Seven strictly correlated electrons in a dome-shaped dot

In the continuous plane, seven electrons have a density ρ ∝ √(1 − r²/4) for r < 2. Pairs at distance d repel with w = 1/d. V is the least mean repulsion of any plan, a joint distribution of the 7 positions with density ρ.

Bounds on V are rounded outwards (lower ones down, upper ones up), and percentages come from the printed numbers unless stated otherwise.

A first bound uses only ∫r²ρ = 7·1.6 = 11.2. As Σ_{i<j} d² = 7Σ|r_i|² − |Σr_i|², the mean d² of the 21 pairs is at most (1/3)·11.2 ≈ 3.73, and since w is falling and convex in d², V is at least 21 times w at that d²: V ≥ 10.8.

Upper bounds. The mean number N(r) within r is 1, 2, … at r = 0.625, 0.897, 1.12, 1.31, 1.50, 1.70. Cut ρ into 1400 thin annuli of equal weight, deal them into 200 equally likely configurations, optimize each one's angles and rotate it at random. Placing electrons at N(r) = t, 1 + t, 2 + t, … for 0 < t < 1 gives V ≤ 12.9284, the zigzag t, 2 − t, 2 + t, 4 − t, 4 + t, … gives 12.8670, and annealing the deal gives 12.8543 (2 s).

Lower bounds. Suppose w ≥ g = u(r) + u(r′) + Σ_{l≤L} K_l(r, r′) cos lθ at all radii and mutual angles θ, where each kernel K_l is positive semidefinite. Summed over all pairs and self-pairs, its term is a sum of squared multipole moments, which average at least those of ρ (zero for l > 0). So V ≥ 6∫ρu + ½∬ρρK₀ − ½Σ∫ρK_l(r, r). A semidefinite program finds g in 18 radial splines, and interval arithmetic checks it everywhere, lowering it slightly where needed. Gaps to the best plan are relative to its repulsion:
L | unknowns | V ≥ | gap | time | g at r = r′ = 1.2
0 | 171 | 9.5990 | 25% | 3 s | 0.417
1 | 342 | 11.9521 | 7.0% | 4 s | 0.584 + 0.230 cos θ
2 | 513 | 12.6350 | 1.7% | 5 s | 0.676 + 0.356 cos θ + 0.097 cos 2θ
3 | 684 | 12.8120 | 0.33% | 6 s | 0.729 + 0.434 cos θ + 0.154 cos 2θ + 0.040 cos 3θ
4 | 855 | 12.8361 | 0.14% | 5 s | 0.754 + 0.472 cos θ + 0.184 cos 2θ + 0.060 cos 3θ + 0.011 cos 4θ
6 | 1197 | 12.8369 | 0.14% | 8 s | 0.754 + 0.472 cos θ + 0.184 cos 2θ + 0.060 cos 3θ + 0.011 cos 4θ
Terms of g under 0.0005 in size are left out.

So 12.8369 ≤ V ≤ 12.8543. What follows is uncertified. In the best plan, multipole fluctuations account for 4% of the unrounded gap (l = 0), 10% (l = 1), 18% (l = 2), 5% (l = 3) and 8% (l = 4). The rest is any other l, w − g on the plan's pairs, and discretization.

The bound's derivative approximates the Kantorovich potential v = δV/δρ; a trap −v would balance the repulsion. The last three columns are averages over the best plan, for an electron at r and for the count within r:
r | N(r) | ρ | v − v(1.9) | r² × outward force | distance to nearest neighbour | count's variance
0.28 | 0.20 | 0.83 | 2.28 | 0.04 | 1.1 | 0.16
0.48 | 0.60 | 0.81 | 2.15 | 0.18 | 1.2 | 0.24
0.7 | 1.25 | 0.78 | 1.93 | 0.62 | 1.1 | 0.18
0.87 | 1.89 | 0.75 | 1.70 | 1.17 | 1.2 | 0.30
1 | 2.45 | 0.72 | 1.49 | 1.64 | 1.2 | 0.42
1.2 | 3.42 | 0.67 | 1.14 | 2.61 | 1.1 | 0.24
1.3 | 3.93 | 0.63 | 0.964 | 3.02 | 1.2 | 0.15
1.4 | 4.45 | 0.60 | 0.788 | 3.39 | 1.2 | 0.42
1.5 | 4.97 | 0.55 | 0.616 | 3.74 | 1.2 | 0.70
1.7 | 5.98 | 0.44 | 0.294 | 4.46 | 1.3 | 0.20
1.8 | 6.42 | 0.36 | 0.145 | 4.78 | 1.3 | 0.24
1.9 | 6.79 | 0.26 | 0 | 5.02 | 1.4 | 0.17

How closely the rounded series for g follow w at r = r′ = 1.2 (rounded and not yet lowered, they can slightly exceed it):
θ | w | L = 1 | L = 2 | L = 4 | L = 6
15° | 3.192 | 0.806 | 1.104 | 1.417 | 1.417
30° | 1.610 | 0.783 | 1.033 | 1.249 | 1.249
45° | 1.089 | 0.747 | 0.928 | 1.034 | 1.034
60° | 0.833 | 0.699 | 0.806 | 0.833 | 0.833
75° | 0.684 | 0.644 | 0.684 | 0.680 | 0.680
90° | 0.589 | 0.584 | 0.579 | 0.581 | 0.581
105° | 0.525 | 0.524 | 0.500 | 0.520 | 0.520
120° | 0.481 | 0.469 | 0.450 | 0.481 | 0.481
150° | 0.431 | 0.385 | 0.416 | 0.432 | 0.432
180° | 0.417 | 0.354 | 0.417 | 0.417 | 0.417

Each program's dual is a relaxed pair distribution. In any plan 7 + 2⟨Σ_{i<j} cos lθ⟩ is a mean square, but these distributions need to keep it nonnegative only for l ≤ L:
l | L = 1 | L = 2 | L = 4 | L = 6 | plan
1 | 0.3 | 0.3 | 0.1 | 0.1 | 0.2
2 | −28 | 0.8 | 1.4 | 1.5 | 1.6
3 | 23 | −24 | 0.5 | 0.5 | 0.4
4 | 32 | 30 | 0.8 | 0.8 | 1.8
5 | −14 | 9 | 8 | 9 | 11
6 | −7 | 22 | 18 | 18 | 13

Some of the plan's configurations, as radii and angles from the outermost, with their repulsion before rounding:
1.7 at 0°, 1.4 at 180°, 1.3 at 245°, 1.3 at 115°, 1.0 at 308°, 1.0 at 52°, 0.20 at 181°: repulsion 13.1
1.9 at 0°, 1.5 at 167°, 1.4 at 239°, 1.2 at 101°, 1.0 at 304°, 0.78 at 35°, 0.34 at 194°: repulsion 12.8
1.8 at 0°, 1.7 at 170°, 1.4 at 244°, 1.2 at 104°, 0.93 at 306°, 0.77 at 41°, 0.44 at 188°: repulsion 12.8
2.0 at 0°, 1.6 at 144°, 1.5 at 226°, 1.1 at 80°, 1.1 at 290°, 0.65 at 8°, 0.52 at 180°: repulsion 12.6
1.7 at 0°, 1.7 at 166°, 1.6 at 249°, 1.2 at 105°, 0.85 at 306°, 0.74 at 42°, 0.59 at 198°: repulsion 12.8